The electron repulsion of arsine from energy bounds alone

Arsine, AsH₃, has three equal bonds from As, spaced evenly about the z axis at the polar angle ∠HAsz, one of them in the yz plane. It has As–H = 1.53 Å and ∠HAsz = 56°. Ĥ is the Coulomb Hamiltonian of 8 electrons (28 more are frozen) in 8 orbitals: 7a₁² 5e⁴ 8a₁² of Hartree–Fock (RHF) in cc-pVDZ, and the span of their 4 most occupied MP2 natural virtuals. Its rounded integrals define a finite-basis problem, not the continuum one. Energies are in mEh, with totals counted from E(RHF) = −2235.898 Eh. The Fock levels are 7a₁ −829 (68% on As), 5e −491 (57% on H), 8a₁ −381 (84% on As), 6e 289 (58% on As), 9a₁ 478 (53% on H) and 10a₁ 610. Percentages are uncertified weights of orbitals on sets of like atoms and, below, of vectors in excitations i → a of the RHF determinant (only the largest are listed).

ψ is the lowest of 924 ¹A′ states (in Cs), and A is the electron repulsion, Σ1/r_ij over pairs of the 8 active electrons (in Eh). Operators are projected on these states. Enclose ⟨A⟩ in ψ from the concavity of the lowest energy of Ĥ + λA, using a sharp floor under the second level and these trial states, found anew at each λ in fixed orbitals: configuration interaction with at most a given number of unpaired electrons, the seniority. Bounds are rounded outwards. Widths are taken from the printed bounds; other table entries, intermediate steps and diagnostics use unrounded values.

As exceptions, the worked example's bounds on ⟨A⟩, its δ, each λ* and ratios quoted in the text come from the printed numbers. The Ritz bound U is rounded up, and Temple's L down.

The RHF value is 9.28. A's spectrum lies between A₋ = 8.53 and A₊ = 11.63. With ψ as a trial state, the lowest ¹A′ level of Ĥ + λ(A − 9.28) obeys E₀(λ) ≤ E₀(0) + λ(⟨A⟩ − 9.28). So ⟨A⟩ is enclosed by a Ritz bound U ≥ E₀(0) and Temple's L = E − σ²/(β − E) ≤ E₀(±λ), where E and σ are a trial state's mean energy and spread. β is the second level (at λ = 0, 82% 8a₁ → 6e) rounded down, and is proved by an untimed Cholesky factorization after lifting the lowest state. λ is in mEh per Eh.

Seniority 4 (750 functions) has U = −59.60. At λ = 100, L = −70.898 − 32.041²/(344 + 70.898) ≈ −73.38, so ⟨A⟩ ≥ 9.28 + (−73.38 + 59.60)/100 ≈ 9.142. At λ = −100, L = −52.974 − 21.376²/(332 + 52.974) ≈ −54.17, so ⟨A⟩ ≤ 9.28 + (−59.60 + 54.17)/100 ≈ 9.226.
λ | E | σ | β | L | ⟨A⟩
−500 | −84.42 | 25.9 | 237 | −86.52 | ≤ 9.334
−200 | −51.53 | 22.0 | 317 | −52.85 | ≤ 9.247
−100 | −52.97 | 21.4 | 332 | −54.17 | ≤ 9.226
−50 | −55.67 | 22.5 | 337 | −56.97 | ≤ 9.228
−20 | −57.89 | 23.7 | 340 | −59.31 | ≤ 9.266
0 | −59.60 | 24.7 | 341 | −61.14 | –
20 | −61.51 | 25.9 | 342 | −63.18 | ≥ 9.101
50 | −64.70 | 28.0 | 343 | −66.62 | ≥ 9.139
100 | −70.90 | 32.0 | 344 | −73.38 | ≥ 9.142
200 | −86.39 | 41.9 | 343 | −90.49 | ≥ 9.125
500 | −154.13 | 78.2 | 308 | −167.37 | ≥ 9.064

Summed over excited states, the uncertified curvature −E₀″(0) is χ = 2×0.102²/576 (42% 5e → 6e) + 2×0.236²/894 (46% 7a₁ → 9a₁) + 2×0.154²/908 (38% 5e 8a₁ → 6e²) + 2×0.188²/1080 (33% 5e² → 6e²) + … ≈ 0.000478. If the uncertainty δ = U − L(0) = 1.54 and χ stayed constant, ±λ would give a width of 2δ/λ + χλ, which is least, 0.077, at λ* = √(3.08/0.000478) ≈ 80. Of the actual 0.084, rounding aside, about 57% comes from curvature, 36% from the errors of L and the rest from the error of U.

For each trial space, trying round λ in a range set by λ*, the excitation gap and A's spread, and with the width in units of 0.0918, the distance from RHF's 9.2802 to the uncertified true 9.1884:
trial | dimension | ms each | δ | λ* | best λ tried | lower | upper | width
RHF | 1 | <0.1 | 220 | 960 | ±500 | A₋ | 10.0 | 16
seniority 0 | 70 | 0.4 | 110 | 680 | 500, −200 | A₋ | 9.8 | 14
seniority 2 | 390 | 6 | 81 | 580 | ±500 | 8.85 | 9.42 | 6.2
seniority 4 | 750 | 36 | 1.5 | 80 | ±100 | 9.142 | 9.226 | 0.92
seniority 6 | 910 | 66 | 0.19 | 28 | ±20 | 9.173 | 9.203 | 0.33

From seniority 4 to seniority 6, δ shrinks 7.9-fold and the width 2.8-fold. The RHF value, 9.2802, is first excluded by seniority 4, and seniority 6 proves that correlation in this space lowers ⟨A⟩ by 0.077 to 0.108 Eh.

Varying As–H, with new orbitals but λ kept near its best value above, seniority 6 gives:
As–H | RHF value | β − U | δ | λ | lower | upper
1.53 Å | 9.28 | 401 | 0.19 | ±20 | 9.173 | 9.203
1.80 Å | 8.595 | 320 | 0.34 | ±20 | 8.459 | 8.508
2.10 Å | 7.97 | 230 | 0.83 | ±50 | 7.790 | 7.872
2.40 Å | 7.465 | 154 | 2.4 | 100, −50 | 7.22 | 7.38

So ⟨A⟩ falls at each step from 1.53 Å to 2.40 Å.